Closed-form bounds for a benzenoid C₃₄H₂₀ hydrocarbon of eight rings in the Hubbard model

The molecule is C₃₄H₂₀, with the SMILES c1ccc2cc3c(cc2c1)c1cc2ccccc2cc1c1cc2c(ccc4ccccc42)cc31. Its 34 carbons, numbered in that order, have one π orbital each, and the 41 bonds are 1–2–…–10, 11–12–…–32, 33–34, 1–10, 4–9, 6–34, 7–11, 11–20, 13–18, 21–34, 23–32, 24–33 and 27–32. The Hamiltonian is H = −t Σ hᵢⱼ + U Σ nᵢ↑nᵢ↓, where hᵢⱼ = Σσ (c†ᵢσ cⱼσ + h.c.) hops along a bond. Here t = 1 and U = 8, so energies are in units of t.

We bracket E₀, the lowest energy of this finite lattice model with 34 π electrons, from the bond graph and its spectrum. Working figures are rounded, while bounds come from interval arithmetic.

Bounds are rounded outwards (lower ones down, upper ones up), and working figures to the nearest. Gaps and percentages come from the printed bounds.

The graph is bipartite, with the 17 atoms 1, 3, 5, 7, 9, 12, 14, 16, 18, 20, 22, 24, 26, 28, 30, 32 and 34 on one sublattice and 17 on the other, so by Lieb's theorem the ground state has spin 0. Its adjacency matrix A has no zero eigenvalues, and the eigenvalues are ±x, where y = x² solves y¹⁷ − 41y¹⁶ + 758y¹⁵ − … − 2209 = 0. So x = 2.6059, 2.3966, 2.2871, 2.0956, 1.8418, 1.6572, 1.5631, 1.4012, 1.2999, 1.2656, 1.1974, 1.0697, 1, 0.7739, 0.5648, 0.5203 and 0.4902. Dropping the repulsion gives E₀ ≥ −2Σx ≥ −48.061.

Langer and Mattis's bound splits H − 68 by spin, into two copies of Tσ + 2Σsᵢ(nᵢσ − ½), where Tσ is one spin's hopping and sᵢ = 2nᵢ,−σ − 1 = ±1 is conserved. With s the diagonal matrix of those signs, each is at least −½tr√(A² + 4 − 2(As + sA)). Changing sign on one sublattice reverses only the last term, so by concavity it can be dropped:
E₀ ≥ 68 − tr√(A² + 4) ≈ 68 − 2(3.2849 + 3.1215 + 3.0382 + 2.8968 + 2.7189 + 2.5974 + 2.5384 + 2.4420 + 2.3853 + 2.3668 + 2.3310 + 2.2681 + 2.2361 + 2.1445 + 2.0782 + 2.0666 + 2.0592) = −17.1478, and the certified bound is E₀ ≥ −17.148.

Counting closed walks avoids the eigenvalues. From tr A² = 82, Jensen's inequality gives E₀ ≥ 68 − 34√(41/17 + 4) ≥ −18.093. The graph has 41 bonds, 62 two-bond paths, 94 three-bond paths, 14 three-armed stars and eight 6-cycles, so tr A⁴ = 2×41 + 4×62 = 330 and tr A⁶ = 2×41 + 12×62 + 6×94 + 12×14 + 12×8 = 1654. The Gauss rule with these moments of y = x² has nodes at the roots of 562y² − 3647y + 3341, 1.104 and 5.385, with weights 23.614 and 10.386. It can only overestimate √(y + 4), whose fourth derivative is negative, so E₀ ≥ −17.167, which recovers 98% of the 0.945 that Jensen lost.

For upper bounds, let the two spins fill the negative levels of −A with opposite staggered potentials ±Δ. At Δ = 3.7, with ω = √(x² + Δ²), each eigenvalue ±x contributes −x²/ω to the hopping energy and Δ/ω to the total staggered moment.

x | eigenvalues | ω | x²/ω | Δ/ω
2.6059 | 2 | 4.5256 | 1.5005 | 0.8176
2.3966 | 2 | 4.4084 | 1.3029 | 0.8393
2.2871 | 2 | 4.3498 | 1.2025 | 0.8506
2.0956 | 2 | 4.2522 | 1.0328 | 0.8701
1.8418 | 2 | 4.1331 | 0.8207 | 0.8952
1.6572 | 2 | 4.0542 | 0.6774 | 0.9126
1.5631 | 2 | 4.0166 | 0.6083 | 0.9212
1.4012 | 2 | 3.9564 | 0.4962 | 0.9352
1.2999 | 2 | 3.9217 | 0.4309 | 0.9435
1.2656 | 2 | 3.9105 | 0.4096 | 0.9462
1.1974 | 2 | 3.8889 | 0.3687 | 0.9514
1.0697 | 2 | 3.8515 | 0.2971 | 0.9607
1.0000 | 2 | 3.8328 | 0.2609 | 0.9654
0.7739 | 2 | 3.7801 | 0.1584 | 0.9788
0.5648 | 2 | 3.7429 | 0.0852 | 0.9885
0.5203 | 2 | 3.7364 | 0.0725 | 0.9903
0.4902 | 2 | 3.7323 | 0.0644 | 0.9913

The hopping energy is −19.5780, and the moment per atom is m = 0.92694. Each atom's double occupancy is (1 − mᵢ²)/4, and uneven moments only lower the total, so this spin-density wave's repulsion is at most 68(1 − m²) ≈ 9.5732, and E₀ ≤ −10.004. A self-consistent unrestricted determinant reaches −10.017, with |n↑ − n↓| = 0.94 (1, 2, 3, 5, 8, 10, 12, 14, 15, 16, 17, 19, 22, 25, 26, 28, 29, 30, 31, 33) and 0.91 (4, 6, 7, 9, 11, 13, 18, 20, 21, 23, 24, 27, 32, 34) on the atoms in brackets.

A product of singlets puts the six-electron ground state on the hexagons {1, 2, 3, 4, 9, 10}, {11, 12, 13, 18, 19, 20}, {21, 22, 23, 24, 33, 34} and {27, 28, 29, 30, 31, 32} (at most −2.0481 each) and the two-electron one on 5–6, 7–8, 14–15, 16–17 and 25–26 (4 − √20 = −0.47214 each). The other 12 bonds average to zero, so E₀ ≤ −10.553.

With the product of singlets, −17.148 ≤ E₀ ≤ −10.553, a gap of 62% of that state's binding energy from separate atoms. The ground state is also a trial state at any other U′, with energy E₀ + (U′ − 8)D, where D = Σ⟨nᵢ↑nᵢ↓⟩. Langer and Mattis's bound is −30.006 at U′ = 3 and −6.402 at U′ = 25, so (−6.402 + 10.553)/17 ≤ D ≤ (−10.553 + 30.006)/5. The mean double occupancy D/34 therefore lies between 0.007 and 0.115.